Cutting a 12-site piece of the triangular lattice into fragments: lower bounds in the attractive Hubbard model

The sites, with one orbital each, lie on a triangular grid:

 1   2   3   4       5   6
       7   8   9  10  11
            12

The 18 nearest-neighbour bonds are 1–2–3–4, 5–6, 7–8–9–10–11, 2–7, 3–7, 3–8, 4–8, 4–9, 5–10, 5–11, 6–11, 8–12 and 9–12. The Hamiltonian is H = −Σ tᵢⱼhᵢⱼ + U Σ nᵢ↑nᵢ↓, where hᵢⱼ = Σσ (c†ᵢσ cⱼσ + h.c.) hops along a bond. The hopping tᵢⱼ is −0.5 on 8–9, and −1 on the other bonds, with U = −2.

We bound E₀, the lowest energy of this finite lattice model with 12 electrons, using interacting pieces of at most six sites.

Bounds are rounded outwards (lower ones down, upper ones up, after a tiny safety margin that can shift even round values). Gaps and percentages come from the printed numbers.

From above, the best determinant found gives −23.570 and a Lanczos vector of spin 0 over 853,776 determinants gives E₀ ≤ −24.082, with a hopping energy of −16.1. For a lower bound, put xᵢ = nᵢ − 1 and qᵢ = xᵢ²/2. Since Σxᵢ = 0, the on-site terms equal −2Σqᵢ, and any multiple μΣxᵢ can be subtracted. If H is cut into pieces, E₀ is at least the sum of their lowest eigenvalues, each taken over all electron numbers N and spins S (Anderson's bound).

Start with the bonds. Each term is shared equally among those of the 18 pieces that contain it. Here μ = 0. Like pieces share a row.

piece | how many | N, S | energy ≥
h₁₂ − 2q₁ − (2/3)q₂ | 1 | 2, 0 | −2.7749
h₂₃ − (2/3)q₂ − (1/2)q₃ | 5 | 2, 0 | −2.3129
h₂₇ − (2/3)(q₂ + q₇) | 4 | 2, 0 | −2.3610
h₃₈ − 0.5q₃ − 0.4q₈ | 1 | 2, 0 | −2.2377
h₄₈ − (2/3)q₄ − 0.4q₈ | 2 | 2, 0 | −2.2844
h₅₆ − (2/3)q₅ − q₆ | 2 | 2, 0 | −2.4597
0.5h₈₉ − 0.4q₈ − 0.5q₉ | 1 | 2, 0 | −1.2501
h₈,₁₂ − 0.4q₈ − q₁₂ | 1 | 2, 0 | −2.3804
h₉,₁₂ − (1/2)q₉ − q₁₂ | 1 | 2, 0 | −2.4099

So E₀ ≥ −2.7749 − 5×2.3129 − 4×2.3610 − 2.2377 − 2×2.2844 − 2×2.4597 − 1.2501 − 2.3804 − 2.4099 = −41.5497. The pieces' ground states disagree: ⟨q₂⟩ is 0.286 in {2, 3} but 0.329 in {1, 2} (the symmetry-averaged trial state has 0.318). Moving a little of a term to the piece where it contributes the higher energy raises the sum.

The next table tunes the shares, then adds a free-electron piece that spans the whole graph (its minimum is −Σ|one-electron levels|), and then lets overlapping pieces trade terms Sᵢ·Sⱼ, xᵢxⱼ and longer hops that cancel in the sum. Each entry has its own tuned μ. A piece that lies inside a larger one is dropped. A linking piece is a bond that those rings miss, with its neighbours if that makes at most six.

pieces | how many | sites in each | equal | tuned | free piece | trades | gap/hopping energy | seconds
bonds | 18 | 2 | −41.55 | −41.52 | −27.47 | −27.47 | 21% | 1.2
stars (a site and its neighbours) | 6 | 4–6 | −26.25 | −25.12 | −25.03 | −24.60 | 3.2% | 5.5
connected triples | 28 | 3 | −32.04 | −28.46 | −26.33 | −26.16 | 13% | 5.2
connected sets of four | 41 | 4 | −31.23 | −25.55 | −25.35 | −25.01 | 5.8% | 26
fused triangles (joined in pairs where they share a bond) with linking pieces | 7 | 2–4 | −27.32 | −26.21 | −25.48 | −25.32 | 7.7% | 2.1

For the stars, the three steps remove 52%, 4% and 20% of the equal shares' gap.

Here is a whole certificate on the stars, with the shares from the column “free piece” rounded. Here μ = −0.18. A piece's slack is its mean in the trial state less its bound.

piece | copies | N, S | energy ≥ | slack
0.9h₁₂ + 0.3h₂₃ + 0.42h₂₇ − 0.03h₃₇ − 2q₁ − 1.88q₂ + 0.01q₃ − 0.02q₇ + 0.2x₁ + 0.15x₂ − 0.02x₃ − 0.06x₇ | 1 | 4, 0 | −3.311 | 0.072
0.45h₂₃ + 0.34h₂₇ + 0.4h₃₄ + 0.66h₃₇ + 0.39h₃₈ + 0.09h₄₈ + 0.44h₇₈ − 0.12q₂ − 1.72q₃ − 0.08q₄ − 1.88q₇ − 0.14q₈ − 0.01x₂ + 0.08x₃ − 0.05x₄ + 0.19x₇ + 0.03x₈ | 1 | 6, 0 | −3.770 | 0.178
0.38h₃₄ + 0.09h₃₇ + 0.3h₃₈ + 0.59h₄₈ + 0.42(h₄₉ + h₉,₁₂) + 0.25h₇₈ + 0.29h₈₉ + 0.65h₈,₁₂ − 0.29q₃ − 1.89(q₄ + q₈) − 0.1q₇ − 0.67q₉ − 1.56q₁₂ + 0.11x₃ + 0.22x₄ + 0.02x₇ + 0.2x₈ + 0.19x₉ + 0.21x₁₂ | 1 | 6, 0 | −5.197 | 0.223
0.03h₄₈ + 0.23h₄₉ + 0.1h₈₉ + 0.08h₈,₁₂ + 0.29(h₉,₁₀ + h₉,₁₂) − 0.03q₄ + 0.03q₈ − 1.28q₉ − 0.36q₁₀ − 0.44q₁₂ + 0.02x₈ + 0.01x₉ − 0.02x₁₀ + 0.03x₁₂ | 1 | 4, 0 | −1.709 | 0.115
0.89(h₅₆ + h₆,₁₁) + 0.54(h₅,₁₀ + h₁₀,₁₁) + 0.91h₅,₁₁ − 2(q₅ + q₆ + q₁₁) − 0.14q₁₀ + 0.09(x₅ + x₁₁) + 0.19x₆ − 0.04x₁₀ | 1 | 4, 0 | −5.815 | 0.055
0.2(h₅,₁₀ + h₁₀,₁₁) + 0.02h₅,₁₁ + 0.27h₉,₁₀ − 0.05q₉ − 1.5q₁₀ + 0.02(x₅ + x₁₁) − 0.03x₉ + 0.08x₁₀ | 1 | tie, 2 to 4 electrons | −1.275 | 0.124
0.1h₁₂ + 0.25h₂₃ + 0.24h₂₇ + 0.22h₃₄ + 0.28h₃₇ + 0.31(h₃₈ + h₇₈) + 0.29(h₄₈ + h₉,₁₂) + 0.35h₄₉ + 0.11(h₅₆ + h₆,₁₁ + h₈₉) + 0.26(h₅,₁₀ + h₁₀,₁₁) + 0.07h₅,₁₁ + 0.27h₈,₁₂ + 0.44h₉,₁₀ − 0.02x₁ + 0.04x₂ + 0.01(x₃ + x₄ + x₉) + 0.07(x₅ + x₁₁) − 0.01x₆ + 0.03x₇ − 0.07x₈ + 0.16x₁₀ − 0.06x₁₂ | 1 | free | −3.962 | 0.189

So E₀ ≥ −3.311 − 3.770 − 5.197 − 1.709 − 5.815 − 1.275 − 3.962 = −25.039. The slacks add up to 0.956, which is this certificate's gap up to rounding, and 23% of that lies in the piece on {3, 4, 7, 8, 9, 12}. The best entry in the table of all the cuts gives −24.60 ≤ E₀ ≤ −24.082.